Density-matrix conditions for a seven-site cluster with 10 bonds in the attractive Hubbard model

The seven sites have one orbital each, and the 10 bonds are 1–2–3–4, 5–6–7, 1–4, 1–5, 1–6, 3–5 and 3–7. The Hamiltonian is H = −t Σ hᵢⱼ + U Σ nᵢ↑nᵢ↓, where hᵢⱼ = Σσ (c†ᵢσ cⱼσ + h.c.) hops along a bond. Here t = 1 and U = −6, so energies are in units of t.

We bound E₀, the lowest energy of this finite lattice model with five electrons and any spin, by minimizing ⟨H⟩ under conditions that every two-electron density matrix obeys. The dual solutions are verified in interval arithmetic.

Bounds are rounded outwards (lower ones down, upper ones up). Gaps, gains and their percentages come from the printed numbers.

The one-electron levels are −3.012, −0.874, −0.677, 0, 0.251, 1.741 and 2.572, so five free electrons leave an open shell, with one in the orbital at −0.677. The best determinant found gives E₀ ≤ −16.015 and a Lanczos vector of spin 1/2 over 735 determinants gives E₀ ≤ −16.802, a correlation energy of 0.787.

Averaged over spin rotations and the symmetry (2↔4), the one- and two-electron density matrices have 437 distinct entries, which fix ⟨H⟩ and are tied by ⟨Σnᵢ⟩ = 5 and ⟨c†c(Σnᵢ − 5)⟩ = 0. Condition D asks for ⟨A†A⟩ ≥ 0 for every combination A of products cc, which gives blocks of 28 singlet and 21 triplet pairs. Alone, it lets all 10 electron pairs take the ground state of two electrons with the one-body terms divided by 4. That energy is at least −6.1358 for a singlet and −0.9716 for a triplet, so E₀ ≥ 10×(−6.1358) = −61.3580.

Q does the same for c†c†, and G for c†c less a constant, with 49 charge and 49 spin operators. T1 and T2 ask for ⟨A†A + AA†⟩ ≥ 0 with A made of ccc or of c†cc, in which three-electron terms cancel; T2 has 343 spin-½ and 147 spin-3/2 operators. Symmetry splits the blocks further.

conditions | largest block | seconds | E₀ ≥ | gap/correlation energy
DQ | 22 | 0.2 | −61.203 | 5642%
DG | 37 | 0.3 | −18.693 | 240%
DQG | 37 | 0.3 | −18.689 | 240%
DQG + T1 | 76 | 0.7 | −18.633 | 233%
DQG + T2 terms within a bond | 54 | 0.4 | −18.689 | 240%
DQG + T2 terms on any two sites | 99 | 0.6 | −18.579 | 226%
DQG + T1 + T2 | 234 | 6.1 | −18.464 | 211%
DQG at Sᶻ = ½, without the spin average | 73 | 2.4 | −17.353 | 70%

The optima found violate the missing conditions by these lowest eigenvalues, for A with a unit vector of coefficients over distinct products of spin orbitals.

optimum | Q (singlet, triplet) | G (charge, spin) | T1 (spin ½, 3/2) | T2 (spin ½, 3/2)
D | −0.49, −0.45 | −2.1, −2.7 | −0.87, −0.86 | −2.7, −2.7
DQ | imposed | −1.4, −1.6 | −0.38, −0.33 | −1.6, −1.6
DG | −0.026, ≥ 0 | imposed | −0.070, −0.046 | −0.099, −0.062
DQG | imposed | imposed | −0.065, −0.041 | −0.083, −0.053
DQG + T1 | imposed | imposed | imposed | −0.038, −0.028

A most violated T2 operator at the DQG optimum has 4%, 70% and 26% of its weight on one, two and three sites. Of the 0.225 that T1 and T2 gain together, T1 alone brings 25% and T2 within bonds 0%. Taking one block out of DQG lowers its unrounded bound by 42.116 for G's spin block, 0.068 for G's charge block, 0.039 for D's singlets, 0.004 for D's triplets and 0.004 for Q's singlets, and by under 0.001 for Q's triplets. Some of the uncertified optimal moments compare with the symmetry-averaged trial state's as follows.

moment | DQ | DQG | all five | trial state
⟨n₁⟩ | 0.752 | 0.970 | 0.943 | 1.138
⟨n₂⟩ | 0.680 | 0.426 | 0.459 | 0.270
⟨n₃⟩ | 0.766 | 1.141 | 1.124 | 1.474
⟨n₅⟩ | 0.702 | 0.432 | 0.462 | 0.336
⟨n₆⟩ | 0.725 | 0.913 | 0.868 | 0.983
⟨n₁↑n₁↓⟩ | 1.473 | 0.410 | 0.391 | 0.411
⟨n₂↑n₂↓⟩ | 1.345 | 0.174 | 0.189 | 0.054
⟨n₃↑n₃↓⟩ | 1.502 | 0.503 | 0.489 | 0.620
⟨n₅↑n₅↓⟩ | 1.380 | 0.160 | 0.171 | 0.080
⟨n₆↑n₆↓⟩ | 1.426 | 0.390 | 0.364 | 0.340
⟨h₁₂⟩ | 0.207 | 0.502 | 0.510 | 0.541
⟨h₁₅⟩ | 0.222 | 0.677 | 0.654 | 0.710
⟨h₁₆⟩ | 0.225 | 0.759 | 0.722 | 0.929
⟨h₂₃⟩ | 0.209 | 0.609 | 0.595 | 0.633
⟨h₃₅⟩ | 0.205 | 0.417 | 0.428 | 0.350
⟨S₁·S₂⟩ | −0.011 | −0.019 | −0.022 | −0.014
⟨S₁·S₅⟩ | −0.012 | −0.029 | −0.031 | −0.028
⟨S₁·S₆⟩ | −0.012 | −0.033 | −0.036 | −0.033
⟨S₂·S₃⟩ | −0.011 | −0.025 | −0.027 | −0.023
natural occupation 2 | 0.809 | 1.349 | 1.279 | 1.765
natural occupation 3 | 0.778 | 1.001 | 0.967 | 0.989
natural occupation 4 | 0.664 | 0.305 | 0.347 | 0.168

As U varies, the first three rungs give these lower bounds.

U | best determinant | trial spin | E₀ ≤ | DQ | DG | DQG | last gap/correlation energy
−4 | −12.959 | 1/2 | −13.518 | −41.581 | −14.639 | −14.630 | 199%
1 | −7.605 | 1/2 | −7.690 | −7.856 | −7.723 | −7.716 | 31%
2 | −6.813 | 1/2 | −7.122 | −7.549 | −7.230 | −7.208 | 28%
4 | −5.708 | 1/2 | −6.373 | −7.245 | −6.664 | −6.622 | 37%
8 | −4.721 | 1/2 | −5.623 | −7.018 | −6.216 | −6.157 | 59%
16 | −4.312 | 1/2 | −5.064 | −6.876 | −5.952 | −5.873 | 108%